9 particles with the Gaussian core exp(−2r²) in a periodic 2D cell

9 identical classical particles lie in a periodic cell of area 9, which is a 1 : 3 rectangle. They and their images interact by v(r) = exp(−2r²). Enclose e₀, the least value of the energy per particle e.

Bounds, including those on the frustration, are rounded outwards (lower ones down, upper ones up). Gaps come from the printed bounds.

The edges are 1.732, 5.196, and the wave exp(2πik·x) with indices (n₁ n₂) has k² = q/27, where q = 9n₁² + n₂². Take Ewald's split v = s + w with w = v and s = 0, as this Gaussian is wide, and let a hat denote the Fourier transform. Then e = b + ½ Σ s(r) + ½ Σ m ŵ(k). The first sum is over a particle's partners and images, averaged over particles, and the second over k ≠ 0, with m = |Σ exp(2πik·x)|²/81. The constant is b = [ŵ(0) − w(0)]/2 = 0.2854. Both sums are nonnegative, so e₀ ≥ 0.2853.

A Bravais lattice fits if its reciprocal basis has integer indices with determinant ±9. The best found are:
basis | q | first three r (partners) | ½ Σ m ŵ | e, at most
(1 4) (1 −5) | 25, 34 | 0.962 (2), 1.122 (2), 1.171 (2) | 0.02124 | 0.3067
(1 3) (1 −6) | 18, 45 | 0.816 (2), 1.291 (4), 1.633 (2) | 0.0594 | 0.3448
(1 2) (1 −7) | 13, 58 | 0.694 (2), 1.388 (2), 1.466 (2) | 0.146 | 0.432
(1 1) (1 −8) | 10, 73 | 0.609 (2), 1.217 (2), 1.644 (2) | 0.254 | 0.540
None of 304 numerical descents beats the first.

Following Delsarte and Yudin, move a function g(x) = Σ g_k cos(2πk·x)/9 from the first sum to the second. Both stay nonnegative if g lies below s summed over images and g_k ≥ −ŵ(k), and the bound rises by [g₀ − g(0)]/2. Linear programs find g, and Taylor bounds on boxes prove the inequality. Gaps are relative to the 0.0213 between b and the upper bound. Unused waves have g_k = 0, so their ½ Σ m ŵ is dropped, which is listed for the best trial on the same scale. The relaxed (dual) optimum can give an unused wave an impossible m ≤ −0.002, and the first with k² < 5.5 is named.
q up to | waves | lower bound | gap | dropped | violated | seconds
9 | 8 | no gain | – | 100% | – | 0.04
18 | 22 | no gain | – | 100% | m(2 3) = −0.036 | 0.04
25 | 28 | 0.2962 | 49% | 23% | m(1 6) = −0.30 | 0.3
58 | 62 | 0.3044 | 11% | under 0.1% | m(1 8) = −0.26 | 0.3
90 | 100 | 0.3048 | 8.9% | under 0.1% | m(1 10) = −0.077 | 0.4
136 | 140 | 0.3048 | 8.9% | under 0.1% | m(0 12) = −0.23 | 0.2
So 0.3048 ≤ e₀ ≤ 0.3067.

Some waves of the best certificate, with m averaged over those related by symmetry (uncertified; 0 means zero within the solvers' tolerance):
indices | number | q | k | ŵ | ŵ + g_k | m, relaxed | m, trial
(0 1) | 2 | 1 | 0.192 | 1.31 | 1.14 | 0 | 0
(0 2) | 2 | 4 | 0.385 | 0.756 | 0.621 | 0 | 0
(0 3) | 2 | 9 | 0.577 | 0.303 | 0.216 | 0 | 0
(1 0) | 2 | 9 | 0.577 | 0.303 | 0.216 | 0 | 0
(1 1) | 4 | 10 | 0.609 | 0.253 | 0.172 | 0 | 0
(1 2) | 4 | 13 | 0.694 | 0.146 | 0.0850 | 0 | 0
(0 4) | 2 | 16 | 0.770 | 0.0844 | 0.0392 | 0 | 0
(1 3) | 4 | 18 | 0.816 | 0.0585 | 0.0214 | 0 | 0
(0 5) | 2 | 25 | 0.962 | 0.0163 | 0 | 0.0013 | 0
(1 4) | 4 | 25 | 0.962 | 0.0163 | 0 | 0.41 | 0.50
(1 5) | 4 | 34 | 1.122 | 0.00314 | 0 | 0.61 | 0.50
(0 6) | 2 | 36 | 1.155 | 0.00218 | 0 | 0.046 | 0
(2 0) | 2 | 36 | 1.155 | 0.00218 | 0 | 0.77 | 0
(2 1) | 4 | 37 | 1.171 | 0.00182 | 0 | 0.13 | 0.50
(2 2) | 4 | 40 | 1.217 | 0.00105 | 0.00018 | 0 | 0
(1 6) | 4 | 45 | 1.291 | 0.000421 | 0.00275 | 0 | 0
(2 3) | 4 | 45 | 1.291 | 0.000421 | 0.00062 | 0 | 0
(3 3) | 4 | 90 | 1.826 | 1.13×10⁻⁷ | 4.3×10⁻⁵ | 0 | 0.50
Over all waves, and from unrounded values, the trial's ½ Σ (ŵ + g_k) m is 3% of the gap, with 2% from (3 3), and its pairs' s − g is the rest.

The infinite triangular crystal has e = 0.30119. This cell provably frustrates it, by between 0.0036 and 0.0056 per particle.